Quantum bond vibrations in a C₂₆H₁₆ skeleton with six six-membered rings

In a Su–Schrieffer–Heeger model without Coulomb terms, 26 π electrons in all, each of spin ½, move on 26 carbon atoms, bonded along 1–2–3–4–5–6–7–8–9–10–11–12–13–14–15–16–17–18–19–20–21–22–1, 3–20, 6–19, 7–16, 9–14, 11–26–25–24–23–12. The one-electron matrix h has −t on each of the 31 bonds, and each t is the coordinate of its own untruncated oscillator, with the potential (t − 1)²/κ and the quantum ω. In units of an unstrained bond's hopping, κ = 0.5 and ω = 0.1. Enclose the ground energy E, counted from the free oscillators' zero-point energy.

Bounds are rounded outwards (lower ones down, upper ones up), and both terms of a bond's energy are rounded so as to lower it. The tables' gaps come from the printed numbers.

At t = 1, det(x + h) = (x² − 2)²(x²² − 27x²⁰ + 307x¹⁸ − 1925x¹⁶ + 7336x¹⁴ − 17696x¹² + 27343x¹⁰ − 26809x⁸ + 16125x⁶ − 5531x⁴ + 924x² − 49). The occupied Hückel levels are −2.538, −2.371, −2.121, −1.799, −1.577, −1.414, −1.414, −1.214, −1.117, −0.914, −0.826, −0.623, −0.303, which before rounding give −36.461. A Lewis structure that doubles 1–22, 2–3, 4–5, 6–19, 7–8, 9–10, 11–26, 12–23, 13–14, 15–16, 17–18, 20–21, 24–25, at t = 1.5, gives E ≤ −13·2.5 = −32.5.

At any geometry the electrons' energy is at least −tr|X|, with X = h − μ, and tr|X| ≤ tr(A + XA⁻¹X)/2 for every matrix A > 0. That is quadratic in the t's, so H lies above a set of softened harmonic oscillators. For μ = 0 and a diagonal A, each atom adds −A/2. A bond gains −ct², with c the mean of 1/A on its two atoms, and its ground energy is −c/(1 − κc) + (ω/2)(√(1 − κc) − 1).
A = 2.1, as in McClelland's bound, gives E ≥ −26·1.05 − 31(0.625 + 0.0064) = −46.8734. Better, take A = 1.9 on the 16 atoms with two bonds and 2.3 on the ten atoms with three bonds:
eight bonds of type 2–2: c = 10/19, 1 − κc = 14/19, energy −0.7143 − 0.0071
16 bonds of type 2–3: c = 210/437, 1 − κc = 332/437, energy −0.6326 − 0.0065
seven bonds of type 3–3: c = 10/23, 1 − κc = 18/23, energy −0.5556 − 0.0058
So E ≥ −(16·1.9 + 10·2.3)/2 − 8·0.7214 − 16·0.6391 − 7·0.5614 = −46.6266.

From above, relaxing the bonds to t = 1 + κp, with p the bond order, moves the levels to −3.25, −3.05, −2.74, −2.33, −2.07, −1.86, −1.83, −1.59, −1.42, −1.23, −1.07, −0.86, −0.45, at an elastic cost of 5.518. From the unrounded levels, that determinant gives E ≤ −41.959, and mixing in states with one phonon and one electron–hole pair gives E ≤ −42.035 (50 ms). The unrounded levels' HOMO–LUMO gap goes from 0.607 to 0.898. The tables give upper minus lower bound relative to the upper bound's gain over Hückel, here 5.574. The choice A = |X|, with μ at the Fermi level, makes the inequality exact at one geometry. At the relaxed one its diagonal is 1.77, 1.71, 2.05, 1.70, 1.73, 1.99, 2.02, 1.62, 2.06, 1.60, 2.06, 2.06, 1.60, 2.06, 1.60, 2.05, 1.69, 1.72, 1.99, 2.02, 1.72, 1.76, 1.70, 1.76, 1.76, 1.70. The first two rows are worked above, and each later bound is a separate certificate with a full matrix A.
A | E ≥ | gap
a number | −46.8734 | 87%
by number of bonds | −46.6266 | 82%
|X| with every t ≈ 1.29 | −42.349 | 5.6%
|X| at the relaxed geometry | −42.268 | 4.2%
optimized (10 ms) | −42.264 | 4.1%

At the relaxed geometry the comparison potential touches the true one and is convex, so for classical nuclei that geometry is the global minimum (to 10⁻⁶ in energy). The optimized A leaves frequencies of 0.70 to 0.88 times ω. Against the determinant it loses 0.305, 1.3% of that in the potential's minimum and 98.7% in zero-point energy, while the phonon admixture gains 0.076. Uncertified:
bonds | Hückel p | relaxed t | mean t in the lower bound
1–2, 21–22 | 0.71 | 1.36 | 1.36
1–22 | 0.61 | 1.30 | 1.30
2–3, 8–9, 14–15 | 0.57 | 1.28 | 1.28
3–4, 11–26, 12–23 | 0.53 | 1.25 | 1.25
3–20 | 0.53 | 1.27 | 1.27
4–5 | 0.75 | 1.38 | 1.38
5–6 | 0.55 | 1.26 | 1.26
6–7 | 0.46 | 1.22 | 1.22
6–19 | 0.58 | 1.31 | 1.30
7–8 | 0.65 | 1.34 | 1.33
7–16, 11–12, 19–20 | 0.48 | 1.24 | 1.24
9–10 | 0.59 | 1.30 | 1.30
9–14 | 0.46 | 1.23 | 1.23
10–11, 12–13 | 0.61 | 1.32 | 1.31
13–14 | 0.59 | 1.30 | 1.29
15–16 | 0.63 | 1.33 | 1.32
16–17 | 0.50 | 1.23 | 1.24
17–18 | 0.77 | 1.40 | 1.39
18–19 | 0.52 | 1.24 | 1.25
20–21 | 0.58 | 1.28 | 1.28
23–24, 25–26 | 0.74 | 1.38 | 1.38
24–25 | 0.58 | 1.27 | 1.27

one change | range of relaxed t | E ≥, relaxed A | E ≥, optimized A | E ≤ | gap
ω = 0.03 | as above | −42.052 | −42.052 | −41.983 | 1.2%
ω = 0.3 | as above | −42.885 | −42.852 | −42.165 | 12%
ω = 0.5 | as above | −43.502 | −43.417 | −42.273 | 20%
ω = 1 | as above | −45.044 | −44.758 | −42.488 | 38%
κ = 0.1 | 1.05 to 1.08 | −37.629 | −37.629 | −37.576 | 4.8%
κ = 0.2 | 1.09 to 1.16 | −38.793 | −38.792 | −38.691 | 4.5%
κ = 0.3 | 1.13 to 1.24 | −39.954 | −39.952 | −39.806 | 4.4%
κ = 1.2 | 1.47 to 2.01 | −50.339 | −50.327 | −49.864 | 3.5%
κ = 1.5 | 1.56 to 2.29 | −53.801 | −53.785 | −53.241 | 3.2%